Seven strictly correlated electrons in a super-Gaussian cloud

In continuous three-dimensional space, seven electrons have a density ρ ∝ exp(−r³). Pairs at distance d repel with w = exp(−d/5)/d. V is the least mean repulsion of any plan, a joint distribution of the 7 positions with density ρ.

Bounds on V are rounded outwards (lower ones down, upper ones up), and percentages come from the printed numbers unless stated otherwise.

A first bound uses only ∫r²ρ ≈ 7·0.903 ≈ 6.32. As Σ_{i<j} d² = 7Σ|r_i|² − |Σr_i|², the mean d² of the 21 pairs is at most (1/3)·6.32 ≈ 2.11, and since w is falling and convex in d², V is at least 21 times w at that d²: V ≥ 10.8.

Upper bounds. The mean number N(r) within r is 1, 2, … at r = 0.536, 0.696, 0.824, 0.946, 1.08, 1.25. Cut ρ into 1400 thin shells of equal weight, deal them into 200 equally likely configurations, optimize each one's angles and rotate it at random. Placing electrons at N(r) = t, 1 + t, 2 + t, … for 0 < t < 1 gives V ≤ 12.5777, the zigzag t, 2 − t, 2 + t, 4 − t, 4 + t, … gives 12.5179, and annealing the deal gives 12.5054 (8 s).

Lower bounds. Suppose w ≥ g = u(r) + u(r′) + Σ_{l≤L} K_l(r, r′) P_l(cos θ) at all radii and mutual angles θ, where each kernel K_l is positive semidefinite. Summed over all pairs and self-pairs, its term is a sum of squared multipole moments, which average at least those of ρ (zero for l > 0). So V ≥ 6∫ρu + ½∬ρρK₀ − ½Σ∫ρK_l(r, r). A semidefinite program finds g in 18 radial splines, and interval arithmetic checks it everywhere, lowering it slightly where needed. Gaps to the best plan are relative to its repulsion:
L | unknowns | V ≥ | gap | time | g at r = r′ = 0.88
0 | 171 | 8.9431 | 28% | 5 s | 0.400
1 | 342 | 12.1081 | 3.2% | 6 s | 0.620 + 0.309 cos θ
2 | 513 | 12.4812 | 0.19% | 8 s | 0.684 + 0.399 cos θ + 0.115 P₂
3 | 684 | 12.4931 | 0.098% | 10 s | 0.705 + 0.436 cos θ + 0.157 P₂ + 0.027 P₃
4 | 855 | no gain | 0.098% | 10 s | 0.705 + 0.436 cos θ + 0.158 P₂ + 0.027 P₃
Terms of g under 0.0005 in size are left out.

So 12.4931 ≤ V ≤ 12.5054. What follows is uncertified. In the best plan, multipole fluctuations account for 28% of the unrounded gap (l = 1), 4% (l = 2) and 14% (l = 3). The rest is any other l, w − g on the plan's pairs, and discretization.

The bound's derivative approximates the Kantorovich potential v = δV/δρ; a trap −v would balance the repulsion. The last three columns are averages over the best plan, for an electron at r and for the count within r:
r | N(r) | ρ | v − v(1.5) | outward force | distance to nearest neighbour | count's variance
0.31 | 0.21 | 1.6 | 2.97 | 1.8 | 0.97 | 0.16
0.45 | 0.61 | 1.5 | 2.67 | 2.3 | 0.99 | 0.24
0.58 | 1.24 | 1.4 | 2.33 | 2.9 | 0.93 | 0.18
0.68 | 1.89 | 1.2 | 2.05 | 2.9 | 0.96 | 0.48
0.77 | 2.57 | 1.1 | 1.78 | 2.9 | 0.97 | 0.50
0.85 | 3.21 | 0.90 | 1.55 | 2.8 | 1.0 | 0.35
0.92 | 3.79 | 0.77 | 1.35 | 2.8 | 1.1 | 0.32
1 | 4.42 | 0.61 | 1.14 | 2.7 | 1.0 | 0.31
1.1 | 5.15 | 0.44 | 0.874 | 2.5 | 1.0 | 0.24
1.2 | 5.76 | 0.30 | 0.630 | 2.4 | 1.1 | 0.42
1.3 | 6.22 | 0.19 | 0.403 | 2.2 | 1.1 | 0.26
1.5 | 6.76 | 0.057 | 0 | 1.9 | 1.3 | 0.18

How closely the rounded series for g follow w at r = r′ = 0.88 (rounded and not yet lowered, they can slightly exceed it):
θ | w | L = 1 | L = 2 | L = 4
15° | 4.158 | 0.918 | 1.173 | 1.290
30° | 2.004 | 0.888 | 1.101 | 1.190
45° | 1.298 | 0.838 | 0.995 | 1.048
60° | 0.953 | 0.775 | 0.869 | 0.891
75° | 0.753 | 0.700 | 0.741 | 0.745
90° | 0.626 | 0.620 | 0.627 | 0.626
105° | 0.542 | 0.540 | 0.535 | 0.538
120° | 0.484 | 0.466 | 0.470 | 0.479
150° | 0.419 | 0.352 | 0.410 | 0.417
180° | 0.400 | 0.311 | 0.400 | 0.400

Each program's dual is a relaxed pair distribution. In any plan 7 + 2⟨Σ_{i<j} P_l(cos θ)⟩ is a mean square, but these distributions need to keep it nonnegative only for l ≤ L:
l | L = 1 | L = 2 | L = 4 | plan
1 | 0.2 | 0.2 | 0.3 | 0.3
2 | −11 | 0.3 | 0.4 | 0.4
3 | 16 | −4 | 0.6 | 0.7
4 | 17 | 25 | 21 | 18
5 | −1.7 | 0.4 | 1.4 | 4
6 | 2.4 | 9 | 10 | 6

Some of the plan's configurations, as radii and angles from the outermost, with their repulsion before rounding:
1.2 at 0°, 1.1 at 101°, 1.1 at 96°, 0.88 at 88°, 0.81 at 85°, 0.78 at 173°, 0.25 at 51°: repulsion 12.6
1.3 at 0°, 1.2 at 111°, 0.99 at 95°, 0.92 at 90°, 0.74 at 79°, 0.67 at 169°, 0.35 at 48°: repulsion 12.5
1.3 at 0°, 1.3 at 119°, 0.98 at 94°, 0.92 at 90°, 0.66 at 74°, 0.66 at 166°, 0.42 at 59°: repulsion 12.5
1.5 at 0°, 1.2 at 120°, 1.0 at 100°, 0.86 at 85°, 0.70 at 72°, 0.57 at 164°, 0.47 at 52°: repulsion 12.4
1.9 at 0°, 1.0 at 113°, 1.0 at 110°, 0.80 at 77°, 0.78 at 74°, 0.55 at 160°, 0.52 at 41°: repulsion 12.2